The best shape of cluster for the extended Hubbard model on the face-centred cubic lattice at n = 1

Spin-½ electrons move on an infinite three-dimensional lattice. The bond vectors, in the lattice basis, are (1,0,0), (0,1,0), (0,0,1), (1,0,−1), (1,−1,0), (0,1,−1). Each site has twelve bonds.

  H = Σ_bonds [−t T_ij + V q_i q_j] + Σ_sites (U/2) q_i²,

with T_ij = Σ_σ (c†_iσ c_jσ + h.c.) and q_i = n_i − 1. Here t = 1, V = 1 and U = 8. There is n = 1 electron per site, and e is the ground-state energy per site.

Which of these clusters of six sites gives the highest lower bound on e? Sites are named by position, so 100 is the site at (1,0,0).
  (a) 011 012 020 101 112 201
  (b) 011 012 020 101 120 121
  (c) 001 002 010 012 101 110
  (d) 011 012 111 120 121 201
  (e) 011 012 101 102 111 120
  (f) 011 012 020 021 102 111
  (g) 001 002 010 011 100 101
  (h) 011 012 021 101 110 111
  (i) 001 010 011 100 101 110

Bounds are rounded outwards (lower ones down, upper ones up), and a tiny safety margin can shift even round values. Gaps come from the printed numbers.

Averaging a ground state over the lattice's symmetries keeps its energy and gives equivalent terms equal means. So if a cluster operator h has the same total coefficient, for each type of term, as one cell of H − μ Σ q_i, then e = ⟨h⟩, which is at least the lowest level λ of h over all sectors of particle number and Sᶻ. Each bound has its own best μ, and a cluster's means refer to a mixture of the lowest states of h with the right density. A cell has six bonds, so with the sites numbered as listed, equal weights are:
cluster | bonds | shape | weight of a bond | of a site
(a) | 12 13 14 25 46 | tree | 6/5 | 1/6
(b) | 12 13 14 35 56 | tree | 6/5 | 1/6
(c) | 12 13 15 24 25 36 56 | triangle, 4-ring, one dangling site | 6/7 | 1/6
(d) | 12 13 23 34 35 36 45 | two triangles, one dangling site | 6/7 | 1/6
(e) | 12 13 15 24 25 34 35 45 56 | four triangles, one dangling site | 2/3 | 1/6
(f) | 12 13 14 16 24 25 26 34 46 56 | six triangles | 3/5 | 1/6
(g) | 12 13 14 15 16 24 26 34 35 46 56 | seven triangles | 6/11 | 1/6
(h) | 12 13 14 15 16 23 26 36 45 46 56 | eight triangles | 6/11 | 1/6
(i) | 12 13 14 15 23 24 26 35 36 45 46 56 | eight triangles | 1/2 | 1/6

Upper bounds come from trial states. Uncorrelated sites, filled at random so as to minimize just the on-site terms, have energy 0. A Hartree–Fock state in a doubled cell (local spins up to 0.36, hardly any net spin) gives e ≤ −0.8991. Separate rods holding 13/24 of the bonds, in matrix-product states of bond dimension 50, give e ≤ −0.6376. A gap is the distance from a lower bound to −0.8991, relative to the energy 0.8991 gained over the uncorrelated sites.

Each bound is at its best μ. N lists the particle numbers in one optimal mixture, with uncertified probabilities.
cluster | equal weights | optimized weights | gap | N | seconds
(a) | −8.0421 | −6.3104 | 602% | 2 (0.03), 4 (0.01), 6 (0.92), 8 (0.01), 10 (0.03) | 0.7
(b) | −7.0141 | −6.3092 | 602% | 4 (0.224), 5 (0.020), 6 (0.511), 7 (0.020), 8 (0.225) | 0.5
(c) | −5.4819 | −4.8652 | 441% | 5 (0.17), 6 (0.69), 7 (0.11), 8 (0.03) | 0.6
(d) | −5.6873 | −4.2435 | 372% | 4 (0.04), 5 (0.49), 6 (0.09), 7 (0.19), 8 (0.19) | 0.5
(e) | −3.9052 | −3.3699 | 275% | 5 (0.155), 6 (0.718), 7 (0.098), 8 (0.029) | 0.4
(f) | −3.5504 | −3.0314 | 237% | 6 | 0.4
(g) | −3.6503 | −3.0200 | 236% | 5 (0.075), 6 (0.851), 7 (0.074) | 0.7
(h) | −3.2038 | −2.9105 | 224% | 5 (0.07), 6 (0.86), 7 (0.07) | 0.4
(i) | −2.9278 | −2.9278 | 226% | 6 | 0.2

Cluster (h) is best after optimization, while with equal weights (i) is best. More bonds do not settle it: (i) has 12, against 11 in (h). Reweighting helps (a) most, by 1.7317.

The weights of (a), at μ = 0, round to
  h = −3.93(T_12 + T_14)/2 − 1.95 T_13 − 0.12(T_25 + T_46)/2 + 2.15 q_1² + 1.32(q_2² + q_4²)/2 + 0.61 q_3² − 0.08(q_5² + q_6²)/2 + 4.11(q_1 q_2 + q_1 q_4)/2 + 1.94 q_1 q_3 − 0.05(q_2 q_5 + q_4 q_6)/2.
With 0, 1, 2, … electrons the lowest levels are about 10.00, 0.19, −6.314, −6.275, −6.317, −6.310, −6.316, −6.310, −6.317, −6.275, −6.314, 0.19, 10.00. The proved minimum gives e ≥ −6.3166. A separate certificate, not shown, has less rounded coefficients, and its own minimum over all particle numbers gives −6.3104.

For (h), at μ = 2.14, h is the sum over rows of the coefficient times the average of the operators.
operators | equal share | mean at equal shares (uncertified) | optimized coefficient, rounded
T_ij, total −6:
  T_12, T_13, T_14, T_15, T_26, T_36, T_46, T_56 | 8/11 | 0.69 | −4.76
  T_16 | 1/11 | 1.02 | −0.87
  T_23, T_45 | 2/11 | 0.49 | −0.37
q_i², total 4:
  q_1², q_6² | 1/3 | 0.60 | 2.74
  q_2², q_3², q_4², q_5² | 2/3 | 0.32 | 1.26
q_i q_j, total 6:
  q_1 q_2, q_1 q_3, q_1 q_4, q_1 q_5, q_2 q_6, q_3 q_6, q_4 q_6, q_5 q_6 | 8/11 | −0.18 | 4.24
  q_1 q_6 | 1/11 | 0.12 | 1.22
  q_2 q_3, q_4 q_5 | 2/11 | −0.04 | 0.54
q_i, total −2.14:
  q_1, q_6 | 1/3 | −0.49 | −1.35
  q_2, q_3, q_4, q_5 | 2/3 | 0.24 | −0.79
The levels are about 12.14, 5.30, −0.02, −1.74, −2.43, −2.906, −2.915, −2.917, −2.899, −1.97, −0.26, 2.95, 7.86. The proved minimum gives e ≥ −2.9168. A separate certificate with less rounded coefficients gives −2.9105. Equal weights let ⟨q_2⟩ exceed ⟨q_1⟩ by 0.73, and the optimum brings both to about 0.00.

The gap 2.0114 of (h) splits among the terms of H by the difference of their uncertified means:
term | coefficient per site | mean in the bound | in the best trial state | part of the gap
T_ij | −6 | 0.6444 | 0.2996 | 2.0688
q_i² | 4 | 0.3556 | 0.2451 | −0.4420
q_i q_j | 6 | −0.0777 | −0.0136 | 0.3846

Two shapes can share H, each adding its own λ. Pairing (h) with (a), (b), (c), (d), (e), (f), (g) or (i) gains nothing at this precision.

Result: −2.9105 ≤ e ≤ −0.8991, a gap of 224%. The lower bound comes from the separate certificate for cluster (h).

With U and V set to zero, the optimized bounds become (a) −6.9283, (b) −6.9283, (c) −5.8465, (d) −5.3666, (e) −4.3924, (f) −4.0001, (g) −4.0001, (h) −4.0001 and (i) −4.0001, so now (f), (g), (h) and (i) tie for best.